Handy–Bessis bounds for the potential −1/r − 3r + r² (three dimensions, ℓ = 1)

A particle in three dimensions has H = p² + V(r), with V = −1/r − 3r + r² and ħ = 2m = 1. Its angular momentum is ℓ = 1. Bound the lowest level of this sector, E₀.

Bounds, including derived ones, are rounded outwards (lower ones down, upper ones up). Widths come from the printed numbers.

The reduced radial function u obeys −u″ + Uu = Eu, with U = 2r⁻² − r⁻¹ − 3r + r², and vanishes at the origin like r². The lowest state has no node, so μₜ = ∫rᵗ Gu dr, with G = r², are the moments of a positive measure. For a test function Gh, (H − E)Gh = GR with
  R = −h″ − 4r⁻¹h′ + (r² − 3r − r⁻¹ − E)h.
At E = E₀, ∫GRu dr = 0. Taking h = rᵗ gives
  μₜ₊₂ − 3μₜ₊₁ − Eμₜ − μₜ₋₁ − t(t + 3)μₜ₋₂ = 0
With μ₀ = 1, in terms of E, μ₁ and μ₋₁,
  μ₂ = E + 3μ₁ + μ₋₁
  μ₃ = 1 + 3E + 9μ₁ + Eμ₁ + 7μ₋₁
  μ₄ = 13 + 9E + E² + 28μ₁ + 6Eμ₁ + 21μ₋₁ + Eμ₋₁
  μ₅ = 39 + 29E + 6E² + 105μ₁ + 27Eμ₁ + E²μ₁ + 64μ₋₁ + 10Eμ₋₁

Their Hankel matrix must be positive, also when weighted by r⁻¹. For instance,
  μ₂ − μ₁² = E + 3μ₁ + μ₋₁ − μ₁² ≥ 0
  μ₁μ₃ − μ₂² = −E² + μ₁ − 3Eμ₁ − 2Eμ₋₁ + Eμ₁² + μ₁μ₋₁ − μ₋₁² ≥ 0
Where that fails, some h has R > 0, which the integral above forbids at E₀. At E = −1.4,
  h = r² − 8r + 16.7
  h′ = 2r − 8
  h″ = 2
  R = r⁴ − 11r³ + 42.1r² − 62.3r + 21.38 + 15.3r⁻¹
R is positive for r > 0, with minimum 0.45 at r ≈ 1.71. As h > 0 too, the local energy E + R/h exceeds E, and E₀ > −1.4 (Barta).
At E = −0.1,
  h = r⁴ − 11r³ + 36r² − 14r − 69.8
  h′ = 4r³ − 33r² + 72r − 14
  h″ = 12r² − 66r + 72
  R = r⁶ − 14r⁵ + 69.1r⁴ − 124.1r³ − 41.2r² + 370r − 352.98 + 125.8r⁻¹
R is positive for r > 0, with minimum 0.36 at r ≈ 2.76. Here h changes sign at r ≈ 3.39. Kept only where h < 0, so that hR < 0, the test function is a trial state of energy below E, so E₀ < −0.1.
The table has the best bounds found as more moments are used, each with an exactly checked h. Diagonalization guides the search for E. The interval's width is relative to the first excitation energy in this sector, E₁ − E₀ ≈ 2.77.

moments up to | matrix size | E₀ | width | seconds
r² | 2 | none | — | 0.01
r⁴ | 3 | ≥ −1.18 | — | 0.02
r⁶ | 4 | [−1.13, −0.32] | 0.29 | 0.02
r⁸ | 5 | [−0.88, −0.63] | 0.090 | 0.03
r¹⁰ | 6 | [−0.770, −0.722] | 0.017 | 0.04
r¹² | 7 | [−0.764, −0.7522] | 0.0043 | 0.04
r¹⁴ | 8 | [−0.7552, −0.7522] | 0.0011 | 0.05
r¹⁶ | 9 | [−0.75480, −0.75421] | 2.1×10⁻⁴ | 0.06
r²⁰ | 11 | [−0.7544698, −0.754450] | 7.1×10⁻⁶ | 0.09
r²⁴ | 13 | [−0.75446647, −0.75446568] | 2.9×10⁻⁷ | 0.1

With moments up to r⁸: without the matrix weighted by r⁻¹, only E₀ ≥ −0.88 is found. Any positive factor may multiply both the measure and the test function, which changes the recursion. With moments up to r⁸, and factors scaled to the diagonalized state's size:

factor | E₀ | width
exp(−0.5r) | [−0.786, −0.63] | 0.056
exp(−1.3r) | [−0.83, −0.732] | 0.035
exp(−3r) | [−0.88, −0.730] | 0.054
exp(−0.1r²) | [−0.764, −0.70] | 0.023
exp(−0.3r²) | [−0.7572, −0.7527] | 0.0016
exp(−0.8r²) | ≤ −0.58 | —

With the factor exp(−0.3r²),
  R = −h″ + (1.2r − 4r⁻¹)h′ + (0.64r² − 3r + 3 − r⁻¹ − E)h
  0.64μₜ₊₂ − 3μₜ₊₁ + [0.6(2t + 5) − E]μₜ − μₜ₋₁ − t(t + 3)μₜ₋₂ = 0
At E = −0.762,
  h = r⁴ − 11r³ + 33r² − 27.3r + 105
  h′ = 4r³ − 33r² + 66r − 27.3
  h″ = 12r² − 66r + 66
  R = 0.64r⁶ − 10.04r⁵ + 62.682r⁴ − 198.454r³ + 335.446r² − 285.4626r + 92.31 + 4.2r⁻¹
R is positive for r > 0, with minimum 0.12 at r ≈ 2.25. Also h > 0, so E₀ > −0.762.
At E = −0.72,
  h = r⁴ + 1000r³ − 3000r² − 1200r − 25400
  h′ = 4r³ + 3000r² − 6000r − 1200
  h″ = 12r² + 6000r − 6000
  R = 0.64r⁶ + 637r⁵ − 4911.48r⁴ + 15551r³ − 32044r² + 55296r − 63288 + 30200r⁻¹
R is positive for r > 0, with minimum 130 at r ≈ 1.41. Here h changes sign at r ≈ 4.50, so E₀ < −0.72.

moments up to | E₀ with this factor | width | seconds
r² | none | — | 0.009
r⁴ | [−1.11, −0.64] | 0.17 | 0.02
r⁶ | [−0.760, −0.726] | 0.012 | 0.02
r⁸ | [−0.7572, −0.7527] | 0.0016 | 0.03
r¹⁰ | [−0.75457, −0.75422] | 1.3×10⁻⁴ | 0.04
r¹² | [−0.754490, −0.754444] | 1.7×10⁻⁵ | 0.04
r¹⁴ | [−0.7544680, −0.7544629] | 1.8×10⁻⁶ | 0.05
r¹⁶ | [−0.75446641, −0.75446579] | 2.2×10⁻⁷ | 0.05

Perturbation theory about the Coulomb potential −5.2/r, whose lowest state is r² exp(−1.3r), multiplies that state by 1 + h₁ + h₂ + …, with
  h₁ = (10647r + 1350r² − 1300r³)/10140
  h₂ = (21926211921r² + 4578440100r³ − 3533739300r⁴ − 197730000r⁵ + 285610000r⁶)/34753024800
Its partial sums, of the terms as rounded, compare with the best bounds on E₀ as follows.

order | energy term | sum | (sum − nearer bound)/(E₁ − E₀)
0 and 1 | −1231/4225 ≈ −0.291 | −0.291 | 0.17
2 | ≈ −1.899 | −2.190 | −0.52
3 | ≈ 18.438 | 16.248 | 6.1
4 | ≈ −347.056 | −330.808 | −120

Let E* be the lowest level for ℓ = 2. With test functions r³ exp(−0.3r²) h,
  R = −h″ + (1.2r − 6r⁻¹)h′ + (0.64r² − 3r + 4.2 − r⁻¹ − E)h
  0.64μₜ₊₂ − 3μₜ₊₁ + [0.6(2t + 7) − E]μₜ − μₜ₋₁ − t(t + 5)μₜ₋₂ = 0
  μ₂ = (−105 + 25E + 75μ₁ + 25μ₋₁)/16
  μ₃ = (−7475 + 1875E + 3465μ₁ + 400Eμ₁ + 4275μ₋₁)/256
  μ₄ = (−193825 + 32625E + 10000E² + 68275μ₁ + 60000Eμ₁ + 254625μ₋₁ + 10000Eμ₋₁)/4096
At E = 0.443,
  h = r⁴ − 10.1r³ + 27r² − 20.5r + 106.3
  h′ = 4r³ − 30.3r² + 54r − 20.5
  h″ = 12r² − 60.6r + 54
  R = 0.64r⁶ − 9.464r⁵ + 56.137r⁴ − 169.4257r³ + 269.871r² − 205.1185r + 41.8691 + 16.7r⁻¹
R is positive for r > 0, with minimum 0.053 at r ≈ 2.51. Also h > 0, so E* > 0.443.
At E = 0.5,
  h = r² − 4r − 5
  h′ = 2r − 4
  h″ = 2
  R = 0.64r⁴ − 5.56r³ + 14.9r² − 5.6r − 28.5 + 29r⁻¹
R is positive for r > 0, with minimum 0.10 at r ≈ 1.81. Here h changes sign at r ≈ 5.00, so E* < 0.5.
Moments up to r¹⁶ put E* in [0.44630581, 0.44630592], and E* − E₀ in [1.20077160, 1.20077233].